Order of two Bloch levels at k = (1, 0) in a centred rectangular lattice with plane group cm

A particle in the infinite continuum has H = −∇² + V, with

V = −2 C₁ − C₂
C₁ = cos x cos y
C₂ = sin 2y

The coordinates are the phases bᵢ·r of the conventional cell's reciprocal basis, so ∇² = ∂x² + 1.5∂y², with energies in units of ħ²b₁²/2m. Reciprocal vectors G = (h, j) have integer entries with h + j even, and |G|² = h² + 1.5j².

At Bloch vector k = (1, 0), sector A is even under (x, y) → (−x, y). Sector B is odd under (−x, y). Bound their lowest levels, E_A and E_B, and Δ = E_B − E_A.

Bounds are rounded outwards (lower ones down, upper ones up). Percentages, and bounds on Δ for this V, come from the printed numbers.

Term by term V ≥ −(2×1 + 1×1) = −3, and subdividing the cell proves V ≥ v = −2.6.

Sector A has symmetrized waves of kinetic energy 1, 1.5, 1.5, …, of which seven are needed.

function | kinetic energy t | mean square
f₁ = cos x | 1 | 1/2
f₂ = cos y | 1.5 | 1/2
f₃ = sin y | 1.5 | 1/2
f₄ = cos 2x cos y | 5.5 | 1/4
f₅ = cos x cos 2y | 7 | 1/4
f₆ = cos x sin 2y | 7 | 1/4
f₇ = sin 3y | 13.5 | 1/2

C₁f₁ = (1/2) f₂ + (1/2) f₄
C₂f₁ = f₆
Vf₁ = −f₂ − f₄ − f₆
C₁f₂ = (1/2) f₁ + (1/2) f₅
C₂f₂ = (1/2) f₃ + (1/2) f₇
Vf₂ = −f₁ − 0.5 f₃ − f₅ − 0.5 f₇

So f₁ has energy θ = 1, and squared couplings (after normalization) w₂ = 1² = 1, w₄ = 1²/2 = 0.5 and w₆ = 1²/2 = 0.5. Orthogonal to f₁ and f₂, H ≥ t + v ≥ 1.5 − 2.6 = −1.1. So E = −1.22 is a lower bound if the Schur complement of H − E on f₁ and f₂ is nonnegative. Each other function lowers that by at most the product of its couplings over t + v − E, which leaves 1/2 × [[a, b], [b, c]], with
a = 2.22 − 0.5/4.12 − 0.5/5.62 ≥ 2.009
c = 2.72 − 0.25/0.12 − 0.5/5.62 − 0.25/12.12 ≥ 0.527
b = −1
As a > 0 and ac ≥ b², E_A ≥ −1.22. From above, f₁ + u f₂ has energy (1 − 2 u + 1.5 u²)/(1 + u²), and u = 0.78 gives E_A ≤ 0.22.

Sector B starts at t = 1, 5.5, 5.5, …, of which eight are needed.

function | t | mean square
g₁ = sin x | 1 | 1/2
g₂ = sin 2x sin y | 5.5 | 1/4
g₃ = sin 2x cos y | 5.5 | 1/4
g₄ = sin x sin 2y | 7 | 1/4
g₅ = sin x cos 2y | 7 | 1/4
g₆ = sin 3x | 9 | 1/2
g₇ = sin 3x cos 2y | 15 | 1/4
g₈ = sin 2x sin 3y | 17.5 | 1/4

C₁g₁ = (1/2) g₃
C₂g₁ = g₄
Vg₁ = −g₃ − g₄
C₁g₃ = (1/4) g₁ + (1/4) g₅ + (1/4) g₆ + (1/4) g₇
C₂g₃ = (1/2) g₂ + (1/2) g₈
Vg₃ = −0.5 g₁ − 0.5 g₂ − 0.5 g₅ − 0.5 g₆ − 0.5 g₇ − 0.5 g₈

Here θ = 1, and w₃ = 1²/2 = 0.5 and w₄ = 1²/2 = 0.5. Keeping g₁ and g₃, with E = 0.75 below 5.5 − 2.6:
a = 0.25 − 0.5/3.65 ≥ 0.113
c = 2.375 − 0.125/2.15 − 0.125/3.65 − 0.25/5.65 − 0.125/11.65 − 0.125/14.15 ≥ 2.2188
b = −0.5
As a > 0 and ac ≥ b², E_B ≥ 0.75. From above, g₁ + u g₃ has energy (1 − u + 2.75 u²)/(1 + 0.5 u²), and u = 0.22 gives E_B ≤ 0.892.

So far 0.53 ≤ Δ ≤ 2.112, which already puts A lower. Now let P project on a sector's n functions of least kinetic energy, listed above or not. Ritz's upper bound ignores the rest. Schur's lower bound keeps the couplings to them, but lowers V to −2.6 among them. Aronszajn's lowers W = V + 2.6 ≥ 0 to WP(PWP)⁻¹PW, and also bounds the second level, which Temple's inequality needs.

sector | n | Ritz (upper) | Schur | Aronszajn | Temple | (upper − best lower)/splitting | time
A | 1 | 1.00 | −1.53 | −1.18 | no bound | 263% | 4 ms
A | 3 | 0.15 | −0.11 | −0.08 | −0.78 | 28% | 3 ms
A | 7 | −0.010 | −0.026 | −0.025 | −0.135 | 1.8% | 4 ms
A | 16 | −0.02267 | −0.02297 | −0.02296 | −0.02744 | 0.035% | 4 ms
A | 36 | −0.02293657 | −0.02293664 | −0.02293664 | −0.02293914 | 8.5×10⁻⁶% | 6 ms
B | 1 | 1.00 | 0.64 | 0.68 | 0.47 | 39% | 3 ms
B | 3 | 0.90 | 0.74 | 0.75 | 0.73 | 18% | 4 ms
B | 8 | 0.8061 | 0.8045 | 0.8045 | 0.8006 | 0.19% | 3 ms
B | 19 | 0.8047614 | 0.8047589 | 0.8047589 | 0.8047421 | 0.00030% | 4 ms

Hence 0.82769547 ≤ Δ ≤ 0.82769804, and A is lower. Among all the levels at this k (uncertified), E_A is band 1 and E_B is band 2.

First-order perturbation theory gives Δ = 0, missing the splitting. Second order gives 1 − 1/0.5 − 0.5/4.5 − 0.5/6 ≈ −1.194444 for A, which is provably too low, by about 142% of |Δ|. For B it gives 1 − 0.5/4.5 − 0.5/6 ≈ 0.805556, which is provably too high, by about 0.096% of |Δ|.

By Hellmann–Feynman, ⟨C⟩ is a level's slope in that term's amplitude. Every term has mean 0 in f₁ and g₁. The means in the converged states are uncertified, and the last column is proved.

term | mean in state A | in state B | Δ without the term
C₁ | 0.56 | 0.11 | [−0.000001, 0.000001]
C₂ | 0.28 | 0.17 | [0.763, 0.764]